Ising star of five spins with a mode that stretches one bond and shortens another

With Pauli matrices X, Y, Z, and no cut-off on the quanta, whose energy is the unit,
H = h + a†a + gV(a + a†), g = 0.8,
h = X₁ + X₂ + X₃ + X₄ + X₅ + 0.5(Z₁Z₂ + Z₁Z₃ + Z₁Z₄ + Z₁Z₅),
V = −Z₁Z₂ + Z₁Z₅.
Enclose the lowest energy E.

Bounds are rounded outwards (lower ones down, upper ones up). Gaps come from the printed numbers.

h has the lowest level −5.2571. With |A|² = A†A, dropping |a + gV|² leaves h − 0.64V² ≥ −6.823, where
V² = 2 − 2Z₂Z₅.
The bound ignores the commutators
C = [h, V] = 2i(Y₁Z₂ + Z₁Y₂ − Y₁Z₅ − Z₁Y₅),
D = [V, C] = −8X₁ − 4(X₂ + X₅) + 8X₁Z₂Z₅,
C†C = 16 + 8(X₁X₂ + X₁X₅ − Y₂Y₅ − Z₂Z₅).

Eigenstates have ⟨[H, Va]⟩ = ⟨(C − V)a − gV²⟩ = 0. Adding cg times this and its adjoint turns the square into |a + g(1 − c)V − gcC|², and leaves h − g²[(1 + c²)V² − c(1 − c)D + c²C†C]. Its lowest level, a lower bound on E for any c, is at least −6.331 at c = 0.05, −6.014 at 0.1, −5.870 at 0.15, −6.272 at 0.2 and −7.050 at 0.25 (near the best of eleven values tried, 20 ms in all). For c = 0.15 the operator is
h − 0.6544V² + 0.0816D − 0.0144C†C = −1.5392 + 0.3472X₁ + 0.6736(X₂ + X₅) + X₃ + X₄ − 0.1152(X₁X₂ + X₁X₅ − Y₂Y₅) + 0.5(Z₁Z₂ + Z₁Z₃ + Z₁Z₄ + Z₁Z₅) + 1.424Z₂Z₅ + 0.6528X₁Z₂Z₅.

The adiabatic bound works with the coordinate q = (a + a†)/2 instead. The zero-point energy of an oscillator of frequency κ gives a†a ≥ (1 − κ²)q² − (1 − κ)/2, and what is left can be minimized at each q. The lowest level of h + 1.6qV is concave in q, so it lies above its chords, and its slope is at most 3.2 in size. At q = 0, ±0.25, …, ±2 it is at least −5.258, −5.332, −5.558, −5.931, −6.431, −7.025, −7.681, −8.378, −9.102. With κ = 0.15 the worst piece is −3.745 − 2.624q + 0.9775q² − 0.425, at q ≈ 1.342, so E ≥ −5.931. A finer and wider grid gives −5.926 at κ = 0.15, and a coherent state at q = 1.25 gives E ≤ −5.462.

Ritz gives −5.497 with 1 quantum, −5.591 with 2, −5.679 with 4 and −5.70619 with 8. From below, E ≥ x if every 32×32 pivot Fₙ = h + n − x − (n + 1)g²VFₙ₊₁⁻¹V is positive, where a completed square shows Fₙ ≥ n/2 for large n. With that and Ritz at 25 quanta, E is in [−5.7065314, −5.7065313] (70 ms). Relative to the shift from h's level (≈ 0.449) the gaps are 249% (square), 36% (commutator) and 49% (adiabatic).

uncertified means | h | V² | D | C†C
lowest level at c = 0 | −4.90 | 3.00 | 18.08 | 28.67
at c = 0.15 | −4.98 | 2.72 | 15.95 | 28.40
Ritz state, with ⟨a†a⟩ ≈ 0.74 | −4.46 | 2.77 | 11.62 | 29.56

As g varies, with the lower bounds on the left:
g | square | commutator (c) | adiabatic (κ) | E | coherent state
0.2 | −5.332 | −5.285 (0.15) | −5.278 (0.96) | [−5.273, −5.272] | −5.257
0.4 | −5.574 | −5.374 (0.15) | −5.348 (0.82) | [−5.323, −5.322] | −5.257
0.6 | −6.044 | −5.547 (0.15) | −5.483 (0.55) | [−5.430, −5.429] | −5.257
0.8 | −6.823 | −5.870 (0.15) | −5.926 (0.15) | [−5.707, −5.706] | −5.462
1.2 | −9.523 | −8.440 (0.05) | −8.729 (0.05) | [−8.255, −8.254] | −8.238
1.6 | −13.745 | −12.848 (0.03) | −13.107 (0) | [−12.610, −12.609] | −12.603